Which cubic operators a lower bound can do without

Example 1: thioketene, in 6-31G

Thioketene (C₂H₂S, SMILES C=C=S, with its heavy atoms numbered from the left). Its nuclei are fixed at these points, in Å:
C1 0 0 1.741
C2 0 0 0.448
S 0 0 −1.109
H4 0 −0.917 2.305
H5 0 0.917 2.305
We keep 16 electrons in 28 localized RHF/6-31G orbitals, and freeze 14 core electrons. Filled in Hartree–Fock: 1 = σ(C1–C2), 2 = πx(C1–C2), 3 = σ(C1–H4), 4 = σ(C1–H5), 5 = σ(C2–S), 6 = πy(C2–S), 7 = s(S), 8 = px(S). Empty: 9 = σ*(C1–C2), 10 = πx*(C1–C2), 11 = σ*(C1–H4), 12 = σ*(C1–H5), 13 = σ*(C2–S), 14 = πy*(C2–S). Outer (empty, and beyond the valence shells): 15–18 = s, px, py, pz on C1; 19–22 = s, px, py, pz on C2; 23–26 = s, px, py, pz on S; 27 = s on H4; 28 = s on H5.

H is the Hamiltonian in these orbitals, defined by its integrals rounded to doubles, and E₀ is its lowest singlet energy, in this finite basis and not the continuum. Energies are in millihartree, measured from the Hartree–Fock energy, rounded to −474.28850 hartree. Hartree–Fock means the solution that our iterations reach, which need not be the lowest. Bounds are proved, rounding errors included, and other numbers are only computed. The bounds are rounded outwards, and the windows between them come from the printed numbers. A solve can stop short of its optimum, usually by under 0.1 millihartree, so two solves of the same program can differ slightly.

A lower bound L comes from a semidefinite program that writes H − L as a sum of squares, plus terms that vanish at this electron number and spin. The P, Q and G conditions supply the squares O†O in which O is a sum of terms a_p a_q (P), of terms a†_p a†_q (Q), or of terms a†_p a_q and a constant (G). The T2′ condition supplies (C + u)†(C + u) + (C + v)(C + v)†, whose three-body parts cancel. Here C is a sum of cubic terms a†_p a_q a_r, and u and v are sums of single annihilators. We use the doublet part of T2′, in which C has spin ½ and is a sum of terms E_pq a_r, where E_pq = a†_p↑ a_q↑ + a†_p↓ a_q↓. The dual program minimizes the energy over one- and two-electron density matrices that give the vanishing terms a zero mean and no allowed square a negative one. No real state need have these relaxed density matrices. A square's mean is a quadratic form in its coefficients, so each condition says that this form's matrix has no negative eigenvalue. To write it, we normal-order the terms with respect to Hartree–Fock, and count distinct products of spin-orbital operators as orthonormal.

An upper bound comes from a trial state, for which we try two or more choices of orbitals and starting point, suggested by a rough solve with T2′, and keep the most promising. Apart from the bound, we compute the state's second-order perturbation correction, from a random sample of its terms if there are too many to sum.

A selected-CI trial state of about 500,000 determinants in localized orbitals gives E₀ ≤ −260.3, and second-order perturbation theory would lower its energy by 3.7. P, Q and G give E₀ ≥ −351.4, so the window between the bounds is 91.1 wide.

The whole T2′ matrix has rows for 28³ = 21952 index triples pqr. It gives E₀ ≥ −266.9, a window of 6.6. We now shrink it. Each round tries removing each of several sets of triples, solves again, and keeps the removal that loses least per triple. We stop after 11 rounds, or sooner if we have lost 40% of the whole matrix's gain or have fewer than four candidates.

We sort the orbitals into classes: c = 2, 6, 10, 14 (most correlated, with an occupation in the trial state more than 0.06 from Hartree–Fock's); f = 1, 3–5, 7, 8 (other filled); e = 9, 11–13 (other empty valence); o = 15–28 (outer). A pattern such as o†co stands for the terms a†_p a_q a_r with p in o, one of q and r in c and the other in o, and ∗ is any orbital.

Two measures of a set come from the present certificate, before any new solve. Its weight is its share of the squared coefficients of all the cubic terms. Its deletion cost is the mean that the squares would have at the relaxed density matrices, where they now vanish, if we just deleted those terms.

We consider the patterns with at most one ∗. A round's candidates are those that hold between 5% and 60% of the remaining triples, counting as one any that would remove the same triples. We measure them all, or a random 50 if there are more. If there are more than eight, we try the five with the lowest ratio of deletion cost to (triples removed)^1.5, and three others at random.

Round 1, with 21952 triples. We try 8 of the 23 candidates.
set | triples | weight | deletion cost
c†o∗ | 2352 | 3.9% | 10.8
f†oo | 1176 | 0.1% | 6.5
e†o∗ | 2352 | 8.0% | 4.3
o†eo | 1568 | 8.2% | 0.81
o†e∗ | 2912 | 14% | 3.1
o†oo | 2744 | 3.4% | 0.51
o†o∗ | 8232 | 42% | 7.3
∗†oo | 5488 | 4.0% | 10.2
Losses (here and below, from the unrounded bounds), smallest first: o†oo 0.25, o†eo 0.46, e†o∗ 0.80, f†oo 1.4, o†e∗ 1.7, ∗†oo 1.9, c†o∗ 3.4, o†o∗ 5.4.
We remove o†oo, which leaves E₀ ≥ −267.2, a window of 6.9.

Round 2, with 19208 triples. We try 8 of the 24 candidates.
set | triples | weight | deletion cost
f†fo | 1008 | 0.9% | 0.78
f†o∗ | 3528 | 1.4% | 19.1
o†f∗ | 4200 | 21% | 34.3
o†eo | 1568 | 8.1% | 0.90
o†e∗ | 2912 | 14% | 3.2
o†o∗ | 5488 | 42% | 7.2
∗†fo | 4704 | 26% | 8.2
∗†eo | 3136 | 9.6% | 11.7
Losses, smallest first: f†fo 0.32, o†eo 0.44, o†e∗ 1.8, ∗†eo 2.9, ∗†fo 4.1, f†o∗ 4.4, o†o∗ 5.1, o†f∗ 9.9.
We remove o†eo, which leaves E₀ ≥ −267.6, a window of 7.3.

Round 3, with 17640 triples. We try 8 of the 24 candidates.
set | triples | weight | deletion cost
c†o∗ | 2352 | 3.0% | 7.9
f†fo | 1008 | 0.9% | 0.30
f†o∗ | 3528 | 1.3% | 16.1
e†o∗ | 2352 | 7.6% | 2.7
o†e∗ | 1344 | 5.4% | 1.4
o†o∗ | 3920 | 39% | 6.6
∗†fo | 4704 | 30% | 7.7
∗†oo | 2744 | 0.5% | 7.4
Losses, smallest first: f†fo 0.37, e†o∗ 0.97, o†e∗ 1.4, ∗†oo 1.6, c†o∗ 3.3, f†o∗ 4.4, o†o∗ 4.7, ∗†fo 4.8.
We remove f†fo, which leaves E₀ ≥ −268.0, a window of 7.7.

Round 4, with 16632 triples. We try 8 of the 26 candidates.
set | triples | weight | deletion cost
f†oo | 1176 | 0.1% | 4.3
e†o∗ | 2352 | 6.5% | 2.3
o†fo | 2352 | 24% | 4.3
o†e∗ | 1344 | 5.3% | 1.7
o†o∗ | 3920 | 40% | 7.5
∗†ff | 1008 | 10% | 63.3
∗†fo | 3696 | 31% | 7.5
∗†eo | 1568 | 0.8% | 7.4
Losses, smallest first: e†o∗ 0.93, f†oo 1.3, o†e∗ 1.5, ∗†eo 2.4, o†fo 3.3, ∗†fo 4.4, o†o∗ 6.3, ∗†ff 10.8.
We remove e†o∗, which leaves E₀ ≥ −268.9, a window of 8.6.

Round 5, with 14280 triples. We try 8 of the 24 candidates.
set | triples | weight | deletion cost
c†c∗ | 832 | 8.4% | 64.2
c†oo | 784 | 0.1% | 1.6
o†co | 1568 | 17% | 2.7
o†fo | 2352 | 29% | 5.0
o†e∗ | 1344 | 6.8% | 2.4
o†o∗ | 3920 | 45% | 8.3
∗†cf | 1344 | 12% | 50.5
∗†fo | 3024 | 30% | 5.5
Losses, smallest first: c†oo 0.69, o†co 2.2, o†e∗ 2.7, o†fo 3.8, ∗†fo 4.2, o†o∗ 6.9, ∗†cf 20.6, c†c∗ 26.2.
We remove c†oo, which leaves E₀ ≥ −269.6, a window of 9.3.

Round 6, with 13496 triples. We try 8 of the 22 candidates.
set | triples | weight | deletion cost
c†e∗ | 832 | 2.1% | 12.4
f†oo | 1176 | 0.0% | 1.7
o†co | 1568 | 17% | 3.0
o†e∗ | 1344 | 6.4% | 2.0
o†o∗ | 3920 | 49% | 11.2
∗†fe | 1344 | 13% | 9.4
∗†fo | 3024 | 34% | 7.2
∗†eo | 1120 | 0.2% | 4.7
Losses, smallest first: f†oo 1.2, o†co 2.6, o†e∗ 2.8, ∗†eo 2.8, ∗†fo 5.5, c†e∗ 6.2, ∗†fe 7.3, o†o∗ 9.0.
We remove f†oo, which leaves E₀ ≥ −270.8, a window of 10.5.

Round 7, with 12320 triples. We try 8 of the 26 candidates.
set | triples | weight | deletion cost
c†fo | 672 | 2.2% | 0.44
f†co | 672 | 0.1% | 1.8
o†co | 1568 | 17% | 3.5
o†fe | 672 | 2.6% | 0.89
o†fo | 2352 | 37% | 8.4
o†e∗ | 1344 | 6.1% | 2.2
∗†co | 2688 | 18% | 7.9
∗†ff | 1008 | 8.1% | 65.5
Losses, smallest first: c†fo 0.58, f†co 1.8, o†fe 1.8, o†co 3.0, o†e∗ 3.1, o†fo 6.6, ∗†co 6.6, ∗†ff 14.4.
We remove c†fo, which leaves E₀ ≥ −271.4, a window of 11.1.

Round 8, with 11648 triples. We try 8 of the 23 candidates.
set | triples | weight | deletion cost
f†e∗ | 1248 | 2.2% | 19.9
o†co | 1568 | 17% | 4.5
o†c∗ | 2912 | 22% | 22.6
o†fo | 2352 | 38% | 9.3
o†e∗ | 1344 | 6.3% | 3.1
o†o∗ | 3920 | 56% | 15.3
∗†co | 2688 | 18% | 9.5
∗†ff | 1008 | 7.8% | 64.5
Losses, smallest first: o†e∗ 3.3, o†co 3.4, o†fo 6.9, f†e∗ 7.0, ∗†co 7.7, o†o∗ 13.4, ∗†ff 14.9, o†c∗ 18.1.
We remove o†co, which leaves E₀ ≥ −274.8, a window of 14.5.

Round 9, with 10080 triples. We try 8 of the 23 candidates.
set | triples | weight | deletion cost
f†e∗ | 1248 | 2.4% | 17.9
f†o∗ | 1344 | 0.2% | 5.0
o†fe | 672 | 2.9% | 1.2
o†fo | 2352 | 53% | 12.0
o†f∗ | 4200 | 57% | 45.8
o†e∗ | 1344 | 6.5% | 2.5
∗†co | 1120 | 1.5% | 4.3
∗†eo | 1120 | 0.2% | 4.6
Losses, smallest first: o†fe 1.8, o†e∗ 3.3, ∗†eo 3.3, ∗†co 4.4, f†o∗ 4.5, f†e∗ 7.3, o†fo 10.0, o†f∗ 30.0.
We remove o†e∗, which leaves E₀ ≥ −278.1, a window of 17.8.

Round 10, with 8736 triples. We try 8 of the 25 candidates.
set | triples | weight | deletion cost
c†co | 448 | 1.7% | 2.3
c†o∗ | 896 | 1.9% | 4.0
f†co | 672 | 0.2% | 2.2
f†o∗ | 1344 | 0.2% | 5.3
o†fo | 2352 | 56% | 11.5
o†f∗ | 3528 | 58% | 40.7
∗†co | 1120 | 1.8% | 4.4
∗†eo | 1120 | 0.3% | 4.9
Losses, smallest first: c†co 2.1, f†co 2.4, c†o∗ 3.7, ∗†eo 4.1, ∗†co 4.5, f†o∗ 5.0, o†fo 10.2, o†f∗ 29.4.
We remove f†co, which leaves E₀ ≥ −280.4, a window of 20.1.

Round 11, with 8064 triples. We try 8 of the 22 candidates.
set | triples | weight | deletion cost
c†c∗ | 832 | 9.0% | 55.7
c†o∗ | 896 | 2.0% | 4.3
f†eo | 672 | 0.1% | 3.3
o†c∗ | 896 | 2.0% | 17.2
o†fo | 2352 | 56% | 11.8
o†f∗ | 3528 | 58% | 41.8
∗†ff | 1008 | 11% | 61.3
∗†eo | 1120 | 0.3% | 5.0
Losses, smallest first: f†eo 2.6, c†o∗ 3.6, ∗†eo 3.8, o†fo 9.9, o†c∗ 14.9, ∗†ff 20.1, c†c∗ 28.2, o†f∗ 30.7.
We remove ∗†eo, which leaves E₀ ≥ −284.2, a window of 23.9.

Of the 84.5 that the whole matrix gains over P, Q and G, 65% of the triples keep 98%, 46% of the triples keep 91% and 32% of the triples keep 80%.

Example 2: CS at 2.75 Å (singlet), in 6-31G

The definitions and methods carry over from above, with every symbol now referring to this example.

CS, with its nuclei 2.75 Å apart along z. We keep 10 electrons in 16 localized RHF/6-31G orbitals, and freeze 12 core electrons. Filled in Hartree–Fock: 1 = s(C), 2 = σ(C–S), 3 = s(S), 4 = px(S), 5 = py(S). Empty: 6 = px(C), 7 = py(C), 8 = σ*(C–S). Outer (empty, and beyond the valence shells): 9–12 = s, px, py, pz on C; 13–16 = s, px, py, pz on S.

Energies are in millihartree, measured from the Hartree–Fock energy, rounded to −435.02015 hartree.

A selected-CI trial state of about 2 million determinants in localized orbitals gives E₀ ≤ −227.6, and second-order perturbation theory would lower its energy by less than 0.01. P, Q and G give E₀ ≥ −278.8, so the window between the bounds is 51.2 wide.

The whole T2′ matrix has rows for 16³ = 4096 index triples pqr. It gives E₀ ≥ −237.8, a window of 10.2. We now shrink it.

We sort the orbitals into classes: f = 1–5 (filled); e = 6–8 (empty valence); o = 9–16 (outer). A pattern such as o†fo stands for the terms a†_p a_q a_r with p in o, one of q and r in f and the other in o, and ∗ is any orbital.

We consider the patterns with at most one ∗.

Round 1, with 4096 triples. We try 8 of the 22 candidates.
set | triples | weight | deletion cost
f†eo | 240 | 0.2% | 5.4
o†fe | 240 | 1.9% | 19.1
o†fo | 640 | 31% | 7.2
o†oo | 512 | 4.5% | 1.3
o†o∗ | 1536 | 50% | 12.2
∗†ff | 400 | 19% | 80.4
∗†fo | 1280 | 37% | 18.3
∗†oo | 1024 | 4.7% | 4.6
Losses (here and below, from the unrounded bounds), smallest first: o†oo 0.25, f†eo 1.1, ∗†oo 1.1, o†fo 3.1, o†fe 6.3, o†o∗ 6.3, ∗†fo 6.3, ∗†ff 11.7.
We remove o†oo, which leaves E₀ ≥ −238.1, a window of 10.5.

Round 2, with 3584 triples. We try 8 of the 23 candidates.
set | triples | weight | deletion cost
f†eo | 240 | 0.2% | 3.7
f†oo | 320 | 0.1% | 2.1
f†o∗ | 960 | 1.7% | 11.2
e†oo | 192 | 0.1% | 0.73
o†f∗ | 1080 | 37% | 33.5
o†o∗ | 1024 | 48% | 10.2
∗†fo | 1280 | 37% | 14.6
∗†oo | 512 | 0.1% | 2.6
Losses, smallest first: e†oo 0.32, f†oo 0.64, ∗†oo 0.86, f†eo 1.1, f†o∗ 3.0, o†o∗ 6.1, ∗†fo 6.4, o†f∗ 14.4.
We remove e†oo, which leaves E₀ ≥ −238.4, a window of 10.8.

Round 3, with 3392 triples. We try 8 of the 21 candidates.
set | triples | weight | deletion cost
f†e∗ | 435 | 15% | 79.9
f†oo | 320 | 0.0% | 0.85
f†o∗ | 960 | 1.6% | 9.6
o†fo | 640 | 34% | 6.8
o†eo | 384 | 14% | 2.8
o†e∗ | 696 | 18% | 20.4
o†o∗ | 1024 | 48% | 10.1
∗†fo | 1280 | 37% | 14.5
Losses, smallest first: f†oo 0.53, o†eo 1.6, f†o∗ 2.9, o†fo 3.5, o†o∗ 6.4, ∗†fo 6.6, o†e∗ 10.9, f†e∗ 13.0.
We remove f†oo, which leaves E₀ ≥ −238.9, a window of 11.3.

Round 4, with 3072 triples. We try 8 of the 20 candidates.
set | triples | weight | deletion cost
f†fo | 400 | 1.5% | 6.8
e†e∗ | 261 | 8.5% | 85.3
o†fo | 640 | 34% | 7.9
o†f∗ | 1080 | 38% | 36.3
o†eo | 384 | 15% | 3.5
o†o∗ | 1024 | 49% | 11.4
∗†fo | 1280 | 37% | 16.9
∗†eo | 768 | 15% | 10.1
Losses, smallest first: f†fo 1.1, o†eo 1.7, ∗†eo 3.0, o†fo 4.4, e†e∗ 7.0, ∗†fo 7.4, o†o∗ 8.2, o†f∗ 18.7.
We remove f†fo, which leaves E₀ ≥ −240.0, a window of 12.4.

Round 5, with 2672 triples. We try 8 of the 21 candidates.
set | triples | weight | deletion cost
f†eo | 240 | 0.2% | 2.9
e†fo | 240 | 1.6% | 1.4
e†e∗ | 261 | 8.1% | 82.0
e†o∗ | 384 | 1.9% | 3.0
o†fe | 240 | 2.0% | 19.2
o†o∗ | 1024 | 50% | 12.2
∗†fo | 880 | 37% | 10.3
∗†eo | 768 | 14% | 7.0
Losses, smallest first: e†fo 0.72, f†eo 1.3, e†o∗ 1.3, ∗†eo 3.7, ∗†fo 6.3, e†e∗ 7.6, o†o∗ 9.2, o†fe 10.0.
We remove e†fo, which leaves E₀ ≥ −240.8, a window of 13.2.

Round 6, with 2432 triples. We try 8 of the 19 candidates.
set | triples | weight | deletion cost
f†f∗ | 275 | 34% | 104
f†eo | 240 | 0.1% | 2.5
o†fo | 640 | 36% | 8.7
o†eo | 384 | 15% | 3.8
o†o∗ | 1024 | 51% | 12.4
∗†ff | 400 | 22% | 84.5
∗†ee | 144 | 5.3% | 51.5
∗†eo | 768 | 15% | 6.8
Losses, smallest first: f†eo 1.5, o†eo 2.2, ∗†eo 4.2, o†fo 5.6, ∗†ee 7.3, o†o∗ 9.6, ∗†ff 17.1, f†f∗ 23.0.
We remove ∗†eo, which leaves E₀ ≥ −244.9, a window of 17.3.

Round 7, with 1664 triples. We try 8 of the 14 candidates.
set | triples | weight | deletion cost
f†ff | 125 | 28% | 53.7
f†f∗ | 275 | 41% | 65.9
e†fe | 90 | 7.5% | 63.7
o†ff | 200 | 1.3% | 20.3
o†fe | 240 | 2.5% | 19.1
o†fo | 640 | 44% | 9.5
o†e∗ | 312 | 3.7% | 17.6
∗†fe | 480 | 23% | 91.2
Losses, smallest first: e†fe 6.1, o†fo 7.0, f†ff 9.7, o†ff 10.8, o†fe 11.2, o†e∗ 12.1, f†f∗ 21.6, ∗†fe 22.9.
We remove o†fo, which leaves E₀ ≥ −251.9, a window of 24.3.

Round 8, with 1024 triples. We try 8 of the 16 candidates.
set | triples | weight | deletion cost
f†f∗ | 275 | 66% | 45.4
o†ff | 200 | 3.5% | 19.5
o†fe | 240 | 6.2% | 16.6
o†f∗ | 440 | 9.7% | 28.1
o†ee | 72 | 3.2% | 2.8
o†e∗ | 312 | 9.4% | 15.5
∗†ff | 400 | 37% | 63.7
∗†ee | 144 | 9.3% | 24.4
Losses, smallest first: o†ee 3.2, ∗†ee 5.6, o†ff 10.7, o†fe 10.7, o†e∗ 11.5, o†f∗ 16.1, f†f∗ 16.8, ∗†ff 17.9.
We remove o†f∗, which leaves E₀ ≥ −268.0, a window of 40.4.

Of the 41.0 that the whole matrix gains over P, Q and G, 75% of the triples keep 97%, 59% of the triples keep 93% and 14% of the triples keep 26%.

Example 3: [HC≡C···H···SiH₃]⁺ with H1 2.34 Å from C2 and 1.47 Å from Si (singlet), in the valence orbitals of 6-31G

The definitions and methods carry over from above, with every symbol now referring to this example.

The reacting complex [HC≡C···H···SiH₃]⁺, with H1 2.34 Å from C2 and 1.47 Å from Si, in a straight line. Its nuclei are fixed at these points, in Å:
H1 0 0.431 0
C2 0 −1.909 0
C3 0 −3.102 0
H4 0 −4.152 0
Si 0 1.901 0
H6 −0.689 2.388 −1.193
H7 −0.689 2.388 1.193
H8 1.377 2.388 0
We keep 16 electrons in 17 localized RHF/6-31G valence orbitals, freeze 14 core electrons and leave out everything beyond the span of the intrinsic atomic orbitals (built on a minimal ANO-RCC basis). Filled in Hartree–Fock: 1 = σ(C2–H1–Si), 2 = σ(C2–C3), 3 = πx(C2–C3), 4 = πz(C2–C3), 5 = σ(C3–H4), 6 = σ(Si–H6), 7 = σ(Si–H7), 8 = σ(Si–H8). Empty: 9 = σ*(H1–Si), 10 = sp(C2), 11 = σ*(C2–C3), 12 = πx*(C2–C3), 13 = πz*(C2–C3), 14 = σ*(C3–H4), 15 = σ*(Si–H6), 16 = σ*(Si–H7), 17 = σ*(Si–H8).

Energies are in millihartree, measured from the Hartree–Fock energy, rounded to −366.81360 hartree.

A selected-CI trial state of about 1 million determinants in localized orbitals gives E₀ ≤ −244.5, and second-order perturbation theory would lower its energy by 0.12. P, Q and G give E₀ ≥ −362.9, so the window between the bounds is 118.4 wide.

The whole T2′ matrix has rows for 17³ = 4913 index triples pqr. It gives E₀ ≥ −268.2, a window of 23.7. We now shrink it.

We sort the orbitals into classes: c = 1, 3, 4, 10, 12, 13 (most correlated, with an occupation in the trial state more than 0.06 from Hartree–Fock's); f = 2, 5–8 (other filled); e = 9, 11, 14–17 (other empty). A pattern such as e†ce stands for the terms a†_p a_q a_r with p in e, one of q and r in c and the other in e.

We consider the patterns with a class for every index.

Round 1, with 4913 triples. We try 8 of the 9 candidates.
set | triples | weight | deletion cost
c†cf | 360 | 3.8% | 22.1
c†ce | 432 | 3.2% | 13.9
c†fe | 360 | 1.8% | 1.7
f†cf | 300 | 19% | 33.5
f†ce | 360 | 0.2% | 2.5
e†cf | 360 | 0.7% | 9.8
e†ce | 432 | 20% | 28.8
e†fe | 360 | 25% | 9.3
Losses (here and below, from the unrounded bounds), smallest first: c†fe 0.88, f†ce 1.4, e†fe 3.1, e†ce 3.3, f†cf 3.9, c†ce 5.2, e†cf 6.8, c†cf 10.3.
We remove c†fe, which leaves E₀ ≥ −269.0, a window of 24.5.

Round 2, with 4553 triples.
set | triples | weight | deletion cost
c†cf | 360 | 3.7% | 22.4
c†ce | 432 | 3.1% | 14.3
f†cf | 300 | 19% | 34.9
f†ce | 360 | 0.2% | 3.0
f†fe | 300 | 4.2% | 9.9
e†cf | 360 | 0.7% | 10.4
e†ce | 432 | 21% | 30.5
e†fe | 360 | 25% | 10.2
Losses, smallest first: f†ce 1.3, f†fe 1.7, e†fe 3.2, e†ce 3.8, f†cf 4.4, c†ce 6.1, e†cf 6.9, c†cf 12.0.
We remove f†ce, which leaves E₀ ≥ −270.4, a window of 25.9.

Round 3, with 4193 triples. We try 8 of the 11 candidates.
set | triples | weight | deletion cost
c†cf | 360 | 3.7% | 21.7
c†ee | 216 | 0.0% | 0.53
f†cf | 300 | 19% | 36.6
f†fe | 300 | 3.1% | 5.8
e†cc | 216 | 2.0% | 10.1
e†cf | 360 | 0.6% | 9.4
e†fe | 360 | 24% | 9.6
e†ee | 216 | 2.2% | 1.8
Losses, smallest first: c†ee 0.47, e†ee 0.48, f†fe 1.7, e†fe 3.6, f†cf 4.7, e†cc 5.2, e†cf 7.4, c†cf 13.5.
We remove c†ee, which leaves E₀ ≥ −270.9, a window of 26.4.

Round 4, with 3977 triples. We try 8 of the 10 candidates.
set | triples | weight | deletion cost
c†cc | 216 | 13% | 84.2
c†cf | 360 | 3.7% | 22.9
c†ce | 432 | 2.5% | 13.9
f†fe | 300 | 3.1% | 6.8
e†cf | 360 | 0.6% | 10.9
e†ce | 432 | 24% | 33.4
e†fe | 360 | 23% | 10.6
e†ee | 216 | 2.2% | 2.8
Losses, smallest first: e†ee 0.72, f†fe 1.8, e†fe 3.7, e†ce 4.2, c†ce 6.7, e†cf 8.6, c†cf 13.6, c†cc 32.1.
We remove e†ee, which leaves E₀ ≥ −271.6, a window of 27.1.

Round 5, with 3761 triples. We try 8 of the 9 candidates.
set | triples | weight | deletion cost
c†cc | 216 | 14% | 84.4
c†cf | 360 | 3.7% | 22.1
c†ce | 432 | 2.4% | 13.3
f†cf | 300 | 21% | 41.0
f†fe | 300 | 2.2% | 4.3
e†cc | 216 | 2.0% | 10.2
e†cf | 360 | 0.6% | 9.8
e†fe | 360 | 22% | 10.2
Losses, smallest first: f†fe 4.0, e†fe 4.3, f†cf 5.0, e†cc 7.7, c†ce 8.0, e†cf 8.7, c†cf 13.9, c†cc 32.3.
We remove e†fe, which leaves E₀ ≥ −275.9, a window of 31.4.

Round 6, with 3401 triples. We try 8 of the 10 candidates.
set | triples | weight | deletion cost
c†ce | 432 | 3.2% | 14.1
f†cc | 180 | 1.0% | 2.4
f†cf | 300 | 28% | 40.4
f†fe | 300 | 5.1% | 7.1
f†ee | 180 | 0.2% | 4.8
e†cc | 216 | 2.5% | 10.2
e†cf | 360 | 0.8% | 9.5
e†ce | 432 | 32% | 35.1
Losses, smallest first: f†ee 2.3, f†cc 2.8, e†ce 4.6, f†cf 5.1, f†fe 6.4, e†cc 7.9, c†ce 10.7, e†cf 11.6.
We remove e†ce, which leaves E₀ ≥ −280.4, a window of 35.9.

Round 7, with 2969 triples. We try 8 of the 11 candidates.
set | triples | weight | deletion cost
c†cf | 360 | 8.1% | 17.7
c†ce | 432 | 9.2% | 13.4
f†cc | 180 | 2.7% | 2.5
f†cf | 300 | 9.9% | 3.0
f†fe | 300 | 13% | 7.3
f†ee | 180 | 0.4% | 5.4
e†cc | 216 | 5.3% | 7.6
e†cf | 360 | 1.9% | 9.2
Losses, smallest first: f†cf 2.5, f†ee 2.6, f†cc 2.8, f†fe 6.4, e†cc 8.9, e†cf 12.1, c†ce 12.2, c†cf 14.6.
We remove f†cf, which leaves E₀ ≥ −283.0, a window of 38.5.

Round 8, with 2669 triples. We try 8 of the 10 candidates.
set | triples | weight | deletion cost
c†cc | 216 | 36% | 75.6
c†ce | 432 | 11% | 12.7
c†ff | 150 | 0.9% | 3.0
f†cc | 180 | 3.3% | 2.3
f†fe | 300 | 16% | 6.6
e†cc | 216 | 7.1% | 6.8
e†cf | 360 | 1.4% | 8.5
e†ff | 150 | 3.3% | 30.9
Losses, smallest first: f†cc 3.1, c†ff 4.1, f†fe 7.1, e†cc 8.9, c†ce 12.6, e†cf 13.3, e†ff 16.2, c†cc 32.6.
We remove f†cc, which leaves E₀ ≥ −286.0, a window of 41.5.

Round 9, with 2489 triples. We try 8 of the 10 candidates.
set | triples | weight | deletion cost
c†cc | 216 | 33% | 75.5
c†ce | 432 | 11% | 12.2
f†ff | 125 | 15% | 4.8
f†fe | 300 | 16% | 6.7
f†ee | 180 | 0.5% | 4.4
e†cc | 216 | 6.7% | 7.1
e†cf | 360 | 1.4% | 8.6
e†ff | 150 | 3.5% | 32.2
Losses, smallest first: f†ee 2.3, f†ff 4.9, f†fe 7.1, e†cc 9.3, c†ce 11.8, e†cf 13.2, e†ff 16.4, c†cc 34.0.
We remove f†ee, which leaves E₀ ≥ −288.3, a window of 43.8.

Round 10, with 2309 triples. We try 8 of the 9 candidates.
set | triples | weight | deletion cost
c†cc | 216 | 30% | 75.0
c†ce | 432 | 12% | 12.1
c†ff | 150 | 1.4% | 4.4
f†ff | 125 | 21% | 6.5
f†fe | 300 | 15% | 6.6
e†cc | 216 | 6.7% | 7.1
e†cf | 360 | 1.3% | 8.6
e†ff | 150 | 3.5% | 35.5
Losses, smallest first: c†ff 5.7, f†ff 6.4, f†fe 6.8, e†cc 9.5, c†ce 11.4, e†cf 13.5, e†ff 18.2, c†cc 34.2.
We remove f†fe, which leaves E₀ ≥ −295.0, a window of 50.5.

Round 11, with 2009 triples.
set | triples | weight | deletion cost
c†cc | 216 | 33% | 76.3
c†cf | 360 | 12% | 20.1
c†ce | 432 | 9.1% | 11.5
c†ff | 150 | 1.9% | 4.5
f†ff | 125 | 31% | 7.9
e†cc | 216 | 6.6% | 7.0
e†cf | 360 | 1.5% | 8.2
e†ff | 150 | 4.4% | 38.2
Losses, smallest first: c†ff 6.5, f†ff 8.5, e†cc 10.1, c†ce 14.1, e†cf 14.5, c†cf 21.1, e†ff 21.5, c†cc 34.2.
We remove c†ce, which leaves E₀ ≥ −309.2, a window of 64.7.

Of the 94.7 that the whole matrix gains over P, Q and G, 81% of the triples keep 97%, 69% of the triples keep 92% and 32% of the triples keep 57%.